Seven quantum particles joined as a network of 15 bonds: bounds from springs

Seven distinguishable particles of mass 1, except that number 6 has mass 2, move in the three-dimensional continuum at zero total momentum. They are bonded along 12, 14, 16, 17, 24, 25, 27, 34, 35, 36, 45, 47, 56, 57, 67, and H = Σpᵢ²/2mᵢ + Σ_bonds v(r), with ħ = 1. Bound the ground-state energy E for v = −1/r and v = r³.

Bounds are rounded outwards (lower ones down, upper ones up), and the constants in their formulas in the safe direction. Percentages come from the printed numbers.

If the kinetic energy is at least Σap², with each p conjugate to its bond, then E is at least the sum of the lowest levels e(a) of ap² + v. The naive split divides each particle's 1/2m equally among its bonds. Any springs kr²/2 on the bonds give a split that wastes nothing: if their ground state has ⟨r²⟩ = (3/2)D on a bond, then a = kD²/2 and p = Σₗ⟨rₗ·r⟩pₗ/⟨r²⟩ (optimized Hall–Post). In the tables D, a and e are rounded down in turn, and sums count each bond of a row. For k = 1 the normal modes' z = ω² solve 2z⁶ − 56z⁵ + 638z⁴ − 3773z³ + 12170z² − 20225z + 13496 = 0, and are 2.28, 2.88, 4.62, 5.50, 6.28, 6.44, so Σω = ΣD ≈ 12.75.
bonds | naive a | D | a
12 | 1/8 + 1/8 = 1/4 | 0.906597 | 0.410959
14 | 1/8 + 1/10 = 9/40 | 0.874986 | 0.382800
16 | 1/8 + 1/16 = 3/16 | 0.796795 | 0.317441
17 | 1/8 + 1/10 = 9/40 | 0.861636 | 0.371208
24 | 1/8 + 1/10 = 9/40 | 0.864713 | 0.373864
25 | 1/8 + 1/10 = 9/40 | 0.879344 | 0.386622
27 | 1/8 + 1/10 = 9/40 | 0.862017 | 0.371536
34 | 1/6 + 1/10 = 4/15 | 0.947075 | 0.448475
35 | 1/6 + 1/10 = 4/15 | 0.929384 | 0.431877
36 | 1/6 + 1/16 = 11/48 | 0.845739 | 0.357637
45 | 1/10 + 1/10 = 1/5 | 0.826424 | 0.341488
47 | 1/10 + 1/10 = 1/5 | 0.827313 | 0.342223
56 | 1/10 + 1/16 = 13/80 | 0.744158 | 0.276885
57 | 1/10 + 1/10 = 1/5 | 0.830666 | 0.345003
67 | 1/16 + 1/10 = 13/80 | 0.748498 | 0.280124

For v = −1/r, scaling gives e(a) = −0.25/a. The best springs obey k ∝ 1/D^(3/2), solved by iteration (0.05 s) and rounded.
bond | naive e | e at k = 1 | tuned k | D | a | e
12 | −1.0000 | −0.6084 | 0.62 | 1.1049 | 0.3784 | −0.6607
14 | −1.1112 | −0.6531 | 0.67 | 1.0504 | 0.3696 | −0.6765
16 | −1.3334 | −0.7876 | 0.85 | 0.8933 | 0.3391 | −0.7373
17 | −1.1112 | −0.6735 | 0.72 | 0.9989 | 0.3592 | −0.6960
24 | −1.1112 | −0.6687 | 0.66 | 1.0555 | 0.3676 | −0.6801
25 | −1.1112 | −0.6467 | 0.67 | 1.0514 | 0.3703 | −0.6752
27 | −1.1112 | −0.6729 | 0.7 | 1.0222 | 0.3657 | −0.6837
34 | −0.9375 | −0.5575 | 0.54 | 1.2065 | 0.3930 | −0.6362
35 | −0.9375 | −0.5789 | 0.58 | 1.1567 | 0.3880 | −0.6444
36 | −1.0910 | −0.6991 | 0.7 | 1.0203 | 0.3643 | −0.6863
45 | −1.2500 | −0.7321 | 0.75 | 0.9764 | 0.3575 | −0.6994
47 | −1.2500 | −0.7306 | 0.76 | 0.9643 | 0.3533 | −0.7077
56 | −1.5385 | −0.9030 | 0.98 | 0.8127 | 0.3236 | −0.7726
57 | −1.2500 | −0.7247 | 0.79 | 0.9391 | 0.3483 | −0.7178
67 | −1.5385 | −0.8925 | 1 | 0.8038 | 0.3230 | −0.7740
Summing over bonds gives E ≥ −17.6824 (naive), −10.5293 (k = 1) and −10.4479 (tuned k). Parabolas α + 0.327 kr²/2 that touch v lie above it, so envelope theory gives Σα + (3/2)Σω ≤ −13.9303 + 16.2426 × √0.327, and E ≤ −4.6421. A Gaussian with variances sD has ⟨H⟩ ≤ 4.0607/s − 12.000/√s, so E ≤ −8.8654 at s = 0.458. Write it as exp(−ρ²/4s). Any function of this hyperradius ρ sees at most −0.90238∇² − 48.755/ρ in 18 dimensions, the operator that reproduces those terms, so E ≤ −9.1148.
Thus −10.4479 ≤ E ≤ −9.1148. Relative to the best upper bound, the three splits fall short by 94%, 16% and 15%, and the envelope misses by 49%. Tuning the springs closes 6% of the gap left at k = 1.

For v = r³, scaling gives e(a) ≥ 3.45056 a^(3/5). The best springs obey k ∝ √D, solved by iteration (0.06 s) and rounded.
bond | naive e | e at k = 1 | tuned k | D | a | e
12 | 1.501 | 2.02380 | 0.98 | 0.921871 | 0.416424 | 2.03991
14 | 1.409 | 1.93942 | 0.97 | 0.892184 | 0.386056 | 1.94930
16 | 1.263 | 1.73335 | 0.93 | 0.821932 | 0.314141 | 1.72252
17 | 1.409 | 1.90396 | 0.96 | 0.882628 | 0.373935 | 1.91234
24 | 1.409 | 1.91213 | 0.96 | 0.881277 | 0.372791 | 1.90883
25 | 1.409 | 1.95101 | 0.97 | 0.897248 | 0.390451 | 1.96258
27 | 1.409 | 1.90497 | 0.96 | 0.881082 | 0.372626 | 1.90832
34 | 1.561 | 2.13271 | 1 | 0.957531 | 0.458432 | 2.16099
35 | 1.561 | 2.08499 | 0.99 | 0.942969 | 0.440149 | 2.10886
36 | 1.425 | 1.86189 | 0.95 | 0.865141 | 0.355522 | 1.85528
45 | 1.313 | 1.81098 | 0.94 | 0.846158 | 0.336512 | 1.79510
47 | 1.313 | 1.81332 | 0.94 | 0.849014 | 0.338787 | 1.80237
56 | 1.159 | 1.59686 | 0.9 | 0.771761 | 0.268026 | 1.56601
57 | 1.313 | 1.82214 | 0.95 | 0.854385 | 0.346737 | 1.82763
67 | 1.159 | 1.60805 | 0.9 | 0.777964 | 0.272352 | 1.58113
Summing over bonds gives E ≥ 20.613 (naive), 28.09958 (k = 1) and 28.10117 (tuned k). Parabolas α + 2.78 kr²/2 that touch v lie below it, so envelope theory gives Σα + (3/2)Σω ≥ −5.184 + 18.683 × √2.78, and E ≥ 25.966. A Gaussian with variances sD has ⟨H⟩ ≤ 4.6709/s + 77.736 s^(3/2), so E ≤ 28.196 at s = 0.276. Functions of its hyperradius see at most −1.0380∇² + 0.97783 ρ³ in 18 dimensions, so E ≤ 28.173.
Thus 28.10117 ≤ E ≤ 28.173. Relative to the best upper bound, the three splits fall short by 27%, 0.26% and 0.25%, and the envelope misses by 7.8%. Tuning the springs closes 2% of the gap left at k = 1.